15 pairs in 30 random-matrix levels, with a coupling of finite range in energy

A grain has 30 twofold levels at ε₁, …, ε₃₀ = 0, 0.7, 1.4, 3.7, 4.7, 4.9, 6.8, 6.9, 8.2, 8.9, 10.2, 10.6, 11.8, 13.2, 14, 15.4, 15.9, 16.2, 16.9, 17.9, 18.6, 19.9, 20.4, 21.4, 22.9, 23.2, 24.1, 25.3, 27.1, 29. With b_i† creating a pair in level i and n_i = b_i†b_i = 0 or 1, H = Σ 2ε_i n_i − Σ G_ij b_i†b_j, where G_ij = 1 for |i − j| ≤ 3 and 0 beyond. Bound the lowest energy E of 30 electrons that are all paired (1.6×10⁸ states).

Bounds are rounded outwards (lower ones down, upper ones up). Gaps come from the printed numbers.

The best single filling of 15 levels gives E ≤ 212 − 15 = 197. Second-order perturbation theory lowers that by 1²/2.8 + 1²/3.8 + 1²/4.4 + 1²/4.4 + … (6 terms) ≈ 1.399, to 195.601, which the bounds below show to be over E. ⟨H⟩ is linear in the positive matrix P_ij = ⟨b_i†b_j⟩ of trace 15, and a single pair's energies are ≥ −2.47, 0.59, 2.12, 5.64, …, so E ≥ 15·(−2.47) = −37.05. Yang's cap of 15·16/30 = 8 on P's eigenvalues gives E ≥ 8·(−2.47) + 7·0.59 ≥ −15.63.

Projected BCS gives E ≤ 194.012, a gain of 2.988 on the single filling, and gaps are shares of that. Minimizing ⟨H⟩ under more and more conditions that every state obeys (⪰ 0 marks a Gram matrix) gives lower bounds:
(1) P ⪰ 0, ⟨n_i⟩ ≤ 1 and Σ⟨n_i⟩ = 15 (465 moments, 0.2 s): E ≥ 116.535, gap 2593%. This optimum has |P(1,2)| = 1.00, above √((1 − ⟨n₁⟩)(1 − ⟨n₂⟩)) = √((1 − 1.00)(1 − 1.00)), which (2) forbids.
(2) Holes, ⟨b_i b_j†⟩ ⪰ 0 (465 moments, 0.3 s): E ≥ 190.707, gap 111%.
(3) Positive density matrices for all 435 sets of two levels (900 moments, 0.9 s): E ≥ 190.707, no gain to these digits.
(4) ⟨n_i n_j⟩ ⪰ 0 and Σ_j ⟨n_i n_j⟩ = 15⟨n_i⟩ (900 moments, 2 s): E ≥ 193.647, gap 12%. This optimum violates (5), with the eigenvalue −0.048 at k = 14.
(5) The 60 matrices ⟨m b_i†b_j + (1 − m) b_j b_i†⟩ ⪰ 0, with m = n_k or 1 − n_k and i, j ≠ k (900 moments, 3 s): E ≥ 193.654, gap 12%.
At (5), dropping (2) gives 193.654, (3) gives 191.151 and (4) gives 192.998.

Some of the moments at some of these optima (uncertified), beside the trial states':
optimum | (1) | (2) | (4) | projected BCS
⟨n₁⟩ | 1.00 | 1.00 | 1.00 | 1.00
⟨n₁₂⟩ | 1.00 | 0.85 | 0.94 | 0.97
⟨n₁₃⟩ | 1.00 | 0.53 | 0.86 | 0.91
⟨n₁₄⟩ | 1.00 | 0.50 | 0.68 | 0.75
⟨n₁₅⟩ | 0.66 | 0.50 | 0.51 | 0.58
⟨n₁₆⟩ | 0.20 | 0.50 | 0.34 | 0.31
⟨n₁₇⟩ | 0.09 | 0.50 | 0.29 | 0.23
⟨n₁₈⟩ | 0.04 | 0.43 | 0.23 | 0.16
⟨n₁₉⟩ | 0.01 | 0.19 | 0.12 | 0.07
P(15,1) | 0.81 | 0.00 | 0.00 | 1×10⁻⁵
P(15,14) | 0.81 | 0.50 | 0.39 | 0.26
P(15,16) | 0.36 | 0.50 | 0.23 | 0.30
P(15,17) | 0.24 | 0.50 | 0.25 | 0.27
P's top eigenvalue | 15.00 | 3.53 | 1.90 | 1.78

So E is 193.654 to 194.012, with the lower bound from step (5), whose own certificate isn't printed. Other sectors are bounded by separate runs of step (5) and of the trial states. With levels 15 and 16 blocked by single electrons (energy 14 + 15.4) and 14 pairs in the rest, the total is 199.176 to 199.179. Breaking that pair changes the energy by 5.164 to 5.525, against 1.4 without interaction. With levels 14 and 16 blocked by single electrons (energy 13.2 + 15.4) and 14 pairs in the rest, the total is 199.444 to 199.457. Breaking that pair changes the energy by 5.432 to 5.803, against 2.2 without interaction.